Adding strictly correlated electrons to 7 sites of a simple cubic lattice

A finite lattice model has any number of electrons, at most one per site. The sites are A (0,0,0), B (1,0,0), C (0,1,0), D (5,0,0), E (6,0,0), F (4,0,1), G (6,0,1). The Coulomb pair energy 60/r is rounded to w = 60, 42, 30, 27, 19, 15, 15, 14, 12, 12, 10, 10, 10 at squared distances r² = 1, 2, 4, 5, 10, 16, 17, 18, 25, 26, 36, 37, 38. For 0 ≤ x ≤ 0.6 the mean occupations are ρ = A 0.6, B 0.4 + x, C 0.4 + x, D 0.9, E 0.1 + x, F 0.8, G x. A plan is a mixture of configurations (lists of occupied sites) with these means, and V(x) is the least mean repulsion of any plan.

The pair energies are
   B  C  D  E  F  G
A 60 60 12 10 15 10
B    42 15 12 19 12
C       12 10 14 10
D          60 42 42
E             27 60
F                30

Lower bounds. For a potential u on the sites, let c be the least of repulsion minus summed u over the 128 configurations. Averaging over a plan gives V(x) ≥ c + Σ u_i ρ_i(x), a line of slope u_B + u_C + u_E + u_G. Each u below is optimal at the stated x, and a configuration that attains c is in brackets.
1. At x = 0, u = (104, 93, 86, 102, 82, 75, 64) has c = 169 − 381 = −212 (ABDE) and Σuρ = 294 + 325x, so V ≥ 82 + 325x.
2. At x = 0.6, u = (157, 148, 138, 156, 152, 120, 137) has c = 410 − 871 = −461 (ABCDEF) and Σuρ = 460.2 + 575x, so V ≥ −0.8 + 575x.
3. Lines 1 and 2 cross at x ≈ 0.33, where u = (143, 134, 124, 129, 109, 106, 94) has c = 275 − 624 = −349 (ABCDG) and Σuρ = 400.8 + 461x, so V ≥ 51.8 + 461x.
4. Lines 1 and 3 cross at x ≈ 0.22, where u = (115, 104, 96, 127, 107, 104, 92) has c = 163 − 450 = −287 (ABDF) and Σuρ = 357.2 + 399x, so V ≥ 70.2 + 399x.
5. Lines 2 and 3 cross at x ≈ 0.46, where u = (157, 148, 138, 141, 137, 120, 122) has c = 410 − 841 = −431 (ABCDEF) and Σuρ = 445.2 + 545x, so V ≥ 14.2 + 545x.
6. Lines 1 and 4 cross at x ≈ 0.16, where u = (104, 93, 86, 117, 97, 90, 79) has c = 169 − 411 = −242 (ABDE) and Σuρ = 321 + 355x, so V ≥ 79 + 355x.
7. Lines 3 and 4 cross at x ≈ 0.30, where u = (115, 106, 96, 129, 109, 106, 94) has c = 272 − 565 = −293 (ABDEF) and Σuρ = 361.6 + 405x, so V ≥ 68.6 + 405x.
8. Lines 3 and 5 cross at x ≈ 0.45, where u = (145, 136, 126, 129, 109, 108, 94) has c = 275 − 630 = −355 (ABCDG) and Σuρ = 405.2 + 465x, so V ≥ 50.2 + 465x.

Upper bounds. At both ends, and wherever the highest line changes, a plan attains it:
x = 0: 0.6 ADF + 0.2 BCD + 0.1 BCDF + 0.1 BCEF costs 0.6·69 + 0.2·69 + 0.1·144 + 0.1·124 = 82.
Lines 1 and 6, x = 3/30 = 0.1: 0.4 ADF + 0.2 BCDF + 0.1 ABDG + 0.1 ACDF + 0.1 BCDE + 0.1 BCEF costs 0.4·69 + 0.2·144 + 0.1·151 + 0.1·155 + 0.1·151 + 0.1·124 = 114.5.
Lines 6 and 4, x = 8.8/44 = 0.2: 0.3 BCDF + 0.2 ABDG + 0.2 ACDF + 0.2 ADEF + 0.1 BCEF costs 0.3·144 + 0.2·151 + 0.2·155 + 0.2·166 + 0.1·124 = 150.
Lines 4 and 7, x = 1.6/6 = 4/15: 0.3 BCDF + 4/15 ACDEF + 0.2 ABDG + 0.1 BCEF + 1/15 ABDF + 1/15 ADFG costs 0.3·144 + (4/15)·262 + 0.2·151 + 0.1·124 + (1/15)·163 + (1/15)·151 = 176.6.
Lines 7 and 3, x = 16.8/56 = 0.3: 0.3 ACDEF + 0.2 ABDG + 0.2 BCDF + 0.1 ABDF + 0.1 BCDFG + 0.1 BCEF costs 0.3·262 + 0.2·151 + 0.2·144 + 0.1·163 + 0.1·238 + 0.1·124 = 190.1.
Lines 3 and 8, x = 1.6/4 = 0.4: 0.2 ABCDG + 0.2 ABDEF + 0.2 ACDEF + 0.2 BCDFG + 0.1 BCDF + 0.1 BCEF costs 0.2·275 + 0.2·272 + 0.2·262 + 0.2·238 + 0.1·144 + 0.1·124 = 236.2.
Lines 8 and 5, x = 36/80 = 0.45: 0.25 BCDFG + 0.2 ABCDG + 0.15 ABDEF + 0.15 ACDEF + 0.15 BCDEF + 0.1 ABCEF costs 0.25·238 + 0.2·275 + 0.15·272 + 0.15·262 + 0.15·253 + 0.1·269 = 259.45.
Lines 5 and 2, x = 15/30 = 0.5: 0.3 BCDEF + 0.2 ABCDG + 0.1 ABCDFG + 0.1 ABCEFG + 0.1 ABDEF + 0.1 ACDEF + 0.1 BCDFG costs 0.3·253 + 0.2·275 + 0.1·395 + 0.1·391 + 0.1·272 + 0.1·262 + 0.1·238 = 286.7.
x = 0.6: 0.4 BCDEF + 0.3 ABCDFG + 0.2 ABCDEG + 0.1 ABCEFG costs 0.4·253 + 0.3·395 + 0.2·427 + 0.1·391 = 344.2.
Mixing neighbouring plans attains it in between, so V is exact throughout. Its greatest sag below its end-to-end chord is 23, and relative to that the largest gap was 65% with 2 lines, 20% with 3, 7.8% with 4 or 5 and 0.83% with 6 or 7.

At a kink two potentials are optimal, so their difference stops a combination of counts n from fluctuating:
x | slope | in every optimal plan
0.1 | 325 → 355 | n(DEFG) = 2
0.2 | 355 → 399 | 14n(F) + 13n(G) + 11n(AB) + 10n(CDE) = 45, and also n(FG) = 1
4/15 | 399 → 405 | n(BDEFG) = 3
0.3 | 405 → 461 | n(ABC) = 2
0.4 | 461 → 465 | n(ABCF) = 3
0.45 | 465 → 545 | 7n(EG) + 3n(ABCDF) = 19
0.5 | 545 → 575 | n(DEG) = 2
For any bias b between 465 and 545, V(x) − bx is least at x = 0.45. Of the slope's overall rise of 250, the kinks where the total number is sharp carry 44 at x = 0.2 (four electrons) and 80 at x = 0.45 (five electrons).